Bound states of a waveguide junction with four leads

· · ← A · · · ·
· · · B C · · ·
· · ← D · · · ·
· · · E · F · ↑
· G H I J K L M
← N · O · · P ·

A to P are unit squares. Each arrow continues its row or column to infinity. With hard walls, bound the eigenvalues λₙ of −∇² below the continuum.

Bounds are rounded outwards (lower ones down, upper ones up). Gaps and binding energies come from the printed numbers.

The leads are 1 wide, so the continuum's edge is π² = 9.869604. Cutting off the leads and separating these pieces, with Neumann conditions on all sides that aren't entirely wall, can only lower any level that lies below the edge:

piece | size | hard on | levels/π²
A | 1×1 | right, top | (1/2)² + (1/2)² = 1/2; too high: (1/2)² + (3/2)² = 5/2
BC | 2×1 | left, right | (1/2)² + 0 = 1/4; too high: 1 + 0 = 1
D | 1×1 | right | (1/2)² + 0 = 1/4; too high: (1/2)² + 1 = 5/4
E | 1×1 | left, right | too high: 1 + 0 = 1
FK, GN, LP | 1×2 | bottom, top | 0 + (1/2)² = 1/4; too high: 0 + 1 = 1
H, J | 1×1 | bottom, top | too high: 0 + 1 = 1
I | 1×1 | no side | 0 + 0 = 0; too high: 0 + 1 = 1
M | 1×1 | right, bottom | (1/2)² + (1/2)² = 1/2; too high: (1/2)² + (3/2)² = 5/2
O | 1×1 | left, right, bottom | too high: 1 + (1/2)² = 5/4

With eight values below 1, at most eight levels lie there. Hard walls around GHIJKLM give 50/49, too high to show binding.

Cut each lead off. A hard wall at the cut raises the levels. A Robin wall with the coefficient κ = √(t − ε), where t is that lead's threshold, can only lower any level that lies below the energy ε. With ε at the edge, finite elements (Lehmann–Goerisch from below, Ritz from above) bracket the count:

lead kept, in widths | Robin levels ≥ | hard levels ≤ | count | time
0 | 6.075, 6.551, 6.916, 7.730, 7.813, 8.486, 10.84 | 6.516, 7.354, 8.100, 9.435, 9.605, 11.35 | 5 to 6 | 0.7 s
1/2 | 6.485, 7.018, 7.171, 8.364, 8.537, 8.788, 10.62 | 6.501, 7.231, 7.353, 8.834, 9.115, 9.393, 11.94 | 6 | 0.8 s
3/2 | 6.493, 7.157, 7.211, 8.542, 8.783, 8.909, 10.24 | 6.495, 7.169, 7.217, 8.590, 8.874, 8.964, 10.97 | 6 | 1.1 s

Putting ε at each level gives the lower bounds below, and trial tails that decay at the rate κ give the upper ones. Binding is the edge minus the upper bound.

n | κ | lower | upper | binding/edge | gap/binding
1 | 1.836 | 6.49367 | 6.49434 | 34.2% | 0.020%
2 | 1.644 | 7.16338 | 7.16365 | 27.4% | 0.010%
3 | 1.629 | 7.21391 | 7.21419 | 26.9% | 0.011%
4 | 1.141 | 8.56543 | 8.56563 | 13.2% | 0.015%
5 | 1.021 | 8.82573 | 8.82596 | 10.6% | 0.022%
6 | 0.9665 | 8.93479 | 8.93503 | 9.47% | 0.026%

So exactly six levels lie below the edge. The maps give the trial probabilities in percent (uncertified), with the sign of ψ, or ± where both signs matter.

n = 1, with under 1% in the leads:
 ·  · <1  ·  ·  ·  ·
 ·  ·  1 <1  ·  ·  ·
 ·  ·  2  ·  ·  ·  ·
 ·  ·  9  · <1  ·  ·
<1  8 63  9  2 <1 <1
<1  ·  6  ·  · <1  ·

n = 2, with 6% in the leads:
  ·   ·  +7   ·   ·   ·   ·
  ·   · +30  +5   ·   ·   ·
  ·   · +24   ·   ·   ·   ·
  ·   ·  +2   ·  −1   ·   ·
 <1  <1  <1  −1  −9 −11  −2
 <1   ·  <1   ·   ·  −2   ·

n = 3, with 3% in the leads (rounding makes the sum 99%):
  ·   ·  +2   ·   ·   ·   ·
  ·   · +10  +2   ·   ·   ·
  ·   ·  +7   ·   ·   ·   ·
  ·   ·  <1   ·  +4   ·   ·
 <1  −1  −4  ±1 +22 +31  +7
 <1   ·  <1   ·   ·  +5   ·

n = 4, with 14% in the leads:
  ·   ·  <1   ·   ·   ·   ·
  ·   ·  <1  <1   ·   ·   ·
  ·   ·  <1   ·   ·   ·   ·
  ·   ·  <1   ·  <1   ·   ·
+37  +8  −1  −1  <1  <1  <1
+39   ·  <1   ·   ·  <1   ·

n = 5, with 23% in the leads:
  ·   · −21   ·   ·   ·   ·
  ·   · −14  −3   ·   ·   ·
  ·   · +25   ·   ·   ·   ·
  ·   ·  +6   ·  −1   ·   ·
 <1  <1  −1  −1  −2  +1  +2
 <1   ·  <1   ·   ·  <1   ·

n = 6, with 13% in the leads:
  ·   ·  −2   ·   ·   ·   ·
  ·   ·  −1  <1   ·   ·   ·
  ·   ·  +2   ·   ·   ·   ·
  ·   ·  <1   ·  +8   ·   ·
 +1  <1  −1  +6 +29 −12 −22
 +1   ·  <1   ·   ·  −2   ·